An acceptor in a spherical valence band in an exchange field

The Luttinger parameters are γ₁ = 1 and γ₂ = γ₃ = 0.35. With spin-3/2 matrices J, in effective atomic units, H = 0.9375p² − 0.35(p·J)² − J_z − 1/r. Enclose E, the lowest level with F_z = L_z + J_z = 1/2 and even parity, in the 3D continuum.

Bounds are rounded outwards (lower ones down, upper ones up). Gaps and percentages come from the printed numbers.

The bands' inverse masses are 0.3 and 1.7. At p = 0 the states J_z = 3/2, 1/2, −1/2, −3/2 have energies −1.5, −0.5, 0.5 and 1.5, so the lowest edge is E₀ = −1.5. The kinetic energy is ½p·Gp for a 12×12 matrix G, whose symmetric choice has eigenvalues −0.4 (×4), 1.35 (×6) and 2.75 (×2). The momenta commute, so 0.7iε_abc J_c can be added to G_ab for free, which makes them 0.3 (×10) and 4.5 (×2).

The kinetic energy is at least 0.15p², and the sector's lowest Coulomb level has n = 1, so E ≥ −1/(2·0.3·1²) − 1.5 ≥ −3.1667. From above, the trial function e^(−λr) with nℓ, m, spin = 1s, 0, 1/2 has ⟨H⟩ = 0.5λ² − λ − 0.5, and λ = 1 gives E ≤ −1.

To prove E ≥ ε, show that H − ε has no negative eigenvalue. For a share t of the kinetic energy, write H − ε = [t(p² + λ²)/2 − 1/r] + W. The bracket is diagonal in the Sturmians, which are Coulomb functions with the common exponent λ and ⟨1/r⟩ = 1. Its entries are tλn − 1, with n = radial nodes + ℓ + 1, so only the first few are negative. W is a sum of squares ‖Xψ‖². Projecting each Xψ on a few Sturmians can only lower it, and leaves a finite matrix (Bazley–Fox).

Take t = 0.29, λ = 2.65 and ε = −2.5183, so that W = ½p·(G − 0.29)p + diag(0.0000375, 1.0000375, 2.0000375, 3.0000375). Drop the last term, which is positive. Let c₁ to c₇ be ψ's coefficients on (nℓ, m, spin) = (1s, 0, 1/2), (2s, 0, 1/2), (3s, 0, 1/2), (3d, 2, −3/2), (3d, 1, −1/2), (3d, 0, 1/2), (3d, −1, 3/2). The bracket is nonnegative on all others, and on these it gives
  −0.2315c₁² + 0.537c₂² + 1.3055c₃² + 1.3055c₄² + 1.3055c₅² + 1.3055c₆² + 1.3055c₇².
Projected on n ≤ 2, the term in p·(G − t)p adds
  0.7056(c₁ − (√3/3)c₃ + 1.138c₄ − (70√6/213)c₆ + 1.138c₇)²
  + 1.881(c₄ − 0.8539c₅ + 0.6923c₆ − 0.4861c₇)²
  + 0.03271(c₅ − 0.7269c₆ + 0.6845c₇)²
  + 0.02831(c₆ − 0.5558c₇)²
  + 0.02152(c₇)².
The sum has the diagonal 0.474, 0.537, 1.54, 4.10, 2.71, 2.71, 2.71. Eliminating c₇ down to c₁ gives the pivots 2.71, 2.08, 2.20, 3.04, 1.39, 0.537, 0.014. With no negative pivots, E ≥ −2.5183.

Now every square is projected on n ≤ N + 1 and ℓ ≤ max ℓ + 1. The upper bound is Rayleigh–Ritz's on n ≤ N, with its own λ, and both are checked in interval arithmetic.
N | max ℓ | functions | λ | t | lower | upper | gap/binding | seconds, given λ
1 | 0 | 1 | 1.9 | 0.29 | −2.03 | −1.00 | 8.9 | 0.1
2 | 1 | 2 | 1.6 | 0.29 | −1.88 | −1.00 | 7.6 | 0.1
3 | 2 | 7 | 1.6 | 0.24 | −1.82 | −1.565 | 2.2 | 0.06
5 | 4 | 21 | 1.2 | 0.27 | −1.695 | −1.589 | 0.92 | 0.1
7 | 5 | 39 | 1 | 0.29 | −1.651 | −1.6056 | 0.39 | 0.09
10 | 6 | 82 | 1 | 0.26 | −1.631 | −1.6129 | 0.16 | 0.2
14 | 7 | 134 | 1 | 0.24 | −1.6216 | −1.61471 | 0.060 | 0.2
20 | 8 | 260 | 0.8 | 0.298 | −1.6174 | −1.61517 | 0.019 | 0.4
28 | 10 | 468 | 0.8 | 0.298 | −1.61601 | −1.61524 | 0.0067 | 0.9
34 | 12 | 682 | 0.8 | 0.298 | −1.61568 | −1.61525 | 0.0037 | 2
The binding energy obeys 0.11525 ≤ E₀ − E ≤ 0.11568, and relative gaps use its lower end. The earlier lower bounds fall short of the best upper one by 1350% (heaviest mass) and 784% (the worked projection).

Keeping only the lowest angular momenta, at N = 20 and the same λ, with t searched afresh:
max ℓ | its weight in ψ at N = 34 (uncertified) | lower | upper
0 | 0.2661 | none found | −1.000
2 | 0.6372 | −1.634 | −1.581
4 | 0.0896 | −1.6192 | −1.6125
6 | 0.0067 | −1.6175 | −1.61501

The best Ritz function's moments (uncertified), with the first trial's in brackets, are ⟨1/r⟩ ≈ 0.828 (1.00), ⟨r⟩ ≈ 2.84 (1.50), ⟨p²⟩ ≈ 2.40 (1.00), ⟨J_z⟩ ≈ 1.20 (0.500) and ⟨J_z²⟩ ≈ 1.70 (0.250).

Other levels, bounded the same way:
sector | level | lower | upper | level − E ≥ | ≤
F_z = 3/2, even | 1 | −2.27919 | −2.27908 | −0.66394 | −0.66340
F_z = 3/2, odd | 1 | −1.75481 | −1.75479 | −0.13956 | −0.13911
F_z = 1/2, odd | 1 | −1.63365 | −1.63364 | −0.01840 | −0.01796

Varying the coefficient of −J_z:
coefficient of −J_z | E₀ | binding at least | at most
0 | 0 | 0.92847 | 0.92858
0.5 | −0.75 | 0.43924 | 0.43961
1 | −1.5 | 0.11525 | 0.11568
2 | −3 | 0.07459 | 0.07461
4 | −6 | 0.07218 | 0.07219